A sum of squares for the Ising model in a tilted field on an infinite chain with third-neighbour bonds

Each site has a spin ½ with Pauli matrices X, Y, Z, and a string is a product of these. H is the sum of h over all shifts of the site numbers. Enclose the ground-state energy per site, e₀, for
  (a) h = −3Z₁Z₂ − 3Z₁Z₄ − 3X₁ − Z₁
  (b) h = −Z₁Z₂ − 3Z₁Z₄ − 2X₁ − Z₁

Bounds are rounded outwards (lower ones down, upper ones up). Unless stated otherwise, percentages come from the rounded numbers as printed.

(a) Giving each term its own lowest eigenvalue, e₀ ≥ −10. The aim is to write the energy as a constant plus squares A†A, whose means cannot be negative. H is unchanged by shifts. Average the ground state over them, and write ≃ between operators that then have equal means. In A†A, two strings with real coefficients leave a cross term only if they commute, and a relative factor i reverses that. Take
  A₁ = 1 − 3Z₁Z₂ + Z₂ + iY₁Z₂ + Z₂Z₄
    A₁†A₁ = 13 − 6Z₁Z₂ + 2Z₂ + 2Z₂Z₄ − 6Z₁ − 6X₁ − 6Z₁Z₄ + 2Z₄ ≃ 13 − 6Z₁Z₂ − 2Z₁ + 2Z₁Z₃ − 6X₁ − 6Z₁Z₄
Let W = A₁†A₁, and compare it with the energy term by term:
operator | coefficient in W | in 2h
Z₁Z₂ | −6 | −6
Z₁Z₄ | −6 | −6
X₁ | −6 | −6
Z₁ | −2 | −2
Z₁Z₃ | 2 | 0
1 | 13 | 0
So 2h ≃ W − 13 − 2Z₁Z₃. As ⟨W⟩ ≥ 0 and no string's mean exceeds 1 in size, e₀ ≥ (−13 − 2)/2 = −15/2 = −7.5.

For an upper bound, take these blocks side by side (unnormalized, with Z = 1 on ↑), repeated every two sites:
  7|↑⟩ + |↓⟩ on site 1, with ⟨X₁⟩ = 7/25, ⟨Z₁⟩ = 24/25
  7|↑⟩ + |↓⟩ on site 2, with ⟨X₂⟩ = 7/25, ⟨Z₂⟩ = 24/25
A term's mean is the product of its parts' means in the blocks. The terms of h and of its shift by 1 give e₀ ≤ [−3·(24/25)·(24/25) − 3·(24/25)·(24/25) − 3·(7/25) − 24/25 − 3·(24/25)·(24/25) − 3·(24/25)·(24/25) − 3·(7/25) − 24/25]/2 = −7.3296.

Hence −7.5 ≤ e₀ ≤ −7.3296, a gap of 2.3% of the trial energy's depth below the spectrum's mean (at 0). A ring of 12 sites gives −7.347 (uncertified).

(b) Term by term, e₀ ≥ −7. Average as before. Take
  A₁ = 6 − 3Z₁Z₄ − 2X₁ − 3Z₁
    A₁² = 58 − 36Z₁Z₄ − 24X₁ − 36Z₁ + 18Z₄ ≃ 58 − 36Z₁Z₄ − 24X₁ − 18Z₁
  A₂ = 3 − 6Z₁Z₄ + Z₃Z₄ + 2iY₁Z₄ + 2Z₂Z₄
    A₂†A₂ = 54 − 36Z₁Z₄ + 6Z₃Z₄ + 12Z₂Z₄ − 12Z₁Z₃ − 24X₁ − 24Z₁Z₂ + 4Z₂Z₃ ≃ 54 − 36Z₁Z₄ − 14Z₁Z₂ − 24X₁
Let W = 2A₁² + A₂†A₂:
operator | in W | in 36h
Z₁Z₂ | −14 | −36
Z₁Z₄ | 2·(−36) − 36 = −108 | −108
X₁ | 2·(−24) − 24 = −72 | −72
Z₁ | 2·(−18) = −36 | −36
1 | 2·58 + 54 = 170 | 0
So 36h ≃ W − 170 − 22Z₁Z₂. Thus e₀ ≥ (−170 − 22)/36 = −16/3 ≥ −5.3334.

For an upper bound, take these blocks side by side, repeated every two sites:
  7|↑⟩ + |↓⟩ on site 1, with ⟨X₁⟩ = 7/25, ⟨Z₁⟩ = 24/25
  7|↑⟩ + |↓⟩ on site 2, with ⟨X₂⟩ = 7/25, ⟨Z₂⟩ = 24/25
The terms of h and of its shift by 1 give e₀ ≤ [−(24/25)·(24/25) − 3·(24/25)·(24/25) − 2·(7/25) − 24/25 − (24/25)·(24/25) − 3·(24/25)·(24/25) − 2·(7/25) − 24/25]/2 = −5.2064.

Hence −5.3334 ≤ e₀ ≤ −5.2064, a gap of 2.4% of the trial energy's depth below the spectrum's mean (at 0). A ring of 12 sites gives −5.223. Of the unrounded lower bound's slack in that ring, in shares rounded to add up, the squares in turn hold 44%, 28%, and the leftover terms 28%.